The magnetization curve of a spin-½ Heisenberg strip with four sites, one triangle and one pendant spin per cell

Each cell n ∈ ℤ has spins aₙ, bₙ, cₙ and dₙ of length ½ (ħ = 1), and

H = H₀ − h Sᶻ_total, with H₀ = Σₙ [aₙ·bₙ + aₙ·cₙ + aₙ·aₙ₊₁ + bₙ·cₙ + cₙ·dₙ].

Bound M, the ground state's Sᶻ per cell, for h ≥ 0.

Bounds on energies, M and h are rounded outwards (lower ones down, upper ones up). Widths come from the printed bounds.

Let e(h) be the ground-state energy per cell. At h = 1.75, the translates of

K = a₁·b₁ + a₁·c₁ + a₁·a₂ + b₁·c₁ + c₁·d₁ − 1.5 aᶻ₁ − 0.25 aᶻ₂ − 1.75 bᶻ₁ − 1.75 cᶻ₁ − 1.75 dᶻ₁

add up to H. The lowest sectors of K begin at −1.487 for total Sᶻ = −½ (10 states), −2.920 for ½ (10), −3.034 for 3/2 (5) and −2.25 for 5/2 (1). So e(1.75) ≥ −3.034.

Below, L ≤ e comes in the same way from clusters of up to ten spins, with the best added operator that cancels between translates. These are separate certificates, which are not printed, and L(1.75) = −2.81 improves on the bound from K. A matrix-product state with ⟨H₀⟩ ≤ ε and magnetization m (both rounded safely) gives e ≤ U = ε − hm, rounded up. Reversing all spins shows that M ≥ 0 for h > 0. A ground state at h is a trial state at h′, so (h′ − h)M ≤ U(h) − L(h′), and the best h′ on each side gives the last column. A cluster certificate proves M = 2 for h > 3.213.

h | ε | m | U | L | proved M
0 | −1.6493 | 0 | −1.6493 | −1.687 | within ±0.32
0.25 | −1.5966 | 0.3274 | −1.6784 | −1.727 | 0 to 0.61
0.5 | −1.5388 | 0.4953 | −1.7864 | −1.846 | 0.23 to 0.69
0.75 | −1.4971 | 0.5621 | −1.9186 | −1.98 | 0.38 to 0.77
1 | −1.4094 | 0.6606 | −2.07 | −2.129 | 0.45 to 0.92
1.25 | −1.0198 | 1 | −2.2698 | −2.3 | 0.57 to 1.09
1.5 | −1.0198 | 1 | −2.5198 | −2.547 | 0.87 to 1.17
1.75 | −0.7012 | 1.1847 | −2.7744 | −2.81 | 0.94 to 1.62
2 | −0.1039 | 1.509 | −3.1219 | −3.179 | 1.24 to 1.71
2.25 | 0.0737 | 1.5932 | −3.511 | −3.582 | 1.40 to 1.74
2.5 | 0.2187 | 1.6543 | −3.917 | −3.996 | 1.47 to 1.78
2.75 | 0.3893 | 1.7192 | −4.3385 | −4.409 | 1.54 to 1.83
3 | 0.6344 | 1.8042 | −4.7782 | −4.823 | 1.59 to 1.89
3.25 | 1.25 | 2 | −5.25 | −5.25 | 2

The trial states stay at m ≈ 1 (1/2 of saturation) from h = 1.25 to 1.5, but with U − L up to 0.0302 there, M is held only loosely. The trial state at h = 1.25 has, averaged over n, ⟨aᶻₙ⟩ = 0.125, ⟨bᶻₙ⟩ = 0.462, ⟨cᶻₙ⟩ = −0.023, ⟨dᶻₙ⟩ = 0.436, ⟨aₙ·bₙ⟩ = 0.059, ⟨aₙ·cₙ⟩ = −0.486, ⟨aₙ·aₙ₊₁⟩ = −0.237, ⟨bₙ·cₙ⟩ = −0.132 and ⟨cₙ·dₙ⟩ = −0.224.

At h = 1.5, the rows 1.25 and 1.75 give (−2.3 + 2.5198)/0.25 ≤ M ≤ (−2.5198 + 2.81)/0.25. That interval depends on the cluster (a run of sites in the order a₁, b₁, c₁, d₁, a₂, …) as follows. The row a₁…a₂ beats the −3.034 of K on the same cluster, because K has only simple weights and no other added operator.

best of up to three clusters of each length, by the sum of both L | L(1.25) | L(1.75) | M(1.5) | width, as a part of saturation | time
a₁…a₂ | −2.463 | −3.033 | 0.22 to 2 | 89% | 0.1 s
a₁…b₂ | −2.463 | −3.026 | 0.22 to 2 | 89% | 0.1 s
a₁…c₂ | −2.44 | −2.983 | 0.31 to 1.86 | 78% | 0.2 s
a₁…d₂ | −2.428 | −2.982 | 0.36 to 1.85 | 75% | 0.2 s
a₁…a₃ | −2.31 | −2.812 | 0.83 to 1.17 | 17% | 1 s
first table (up to 10 spins) | −2.3 | −2.81 | 0.87 to 1.17 | 15% | 9 s

The rounded table can't prove an exactly flat plateau, but it limits how wide one can be. A state of magnetization M has ⟨H₀⟩ ≥ L + hM for every row of the first table. To be a ground state it must lie at or below every trial energy, which is possible only between the fields listed here for chosen values of M.

M | ⟨H₀⟩ ≥ | lowest h | highest h
0 | −1.687 | 0 | (−1.5966 + 1.687)/0.3274 ≤ 0.28
1 | −1.047 | (−1.047 + 1.4094)/(1 − 0.6606) ≥ 1.06 | (−0.1039 + 1.047)/(1.509 − 1) ≤ 1.86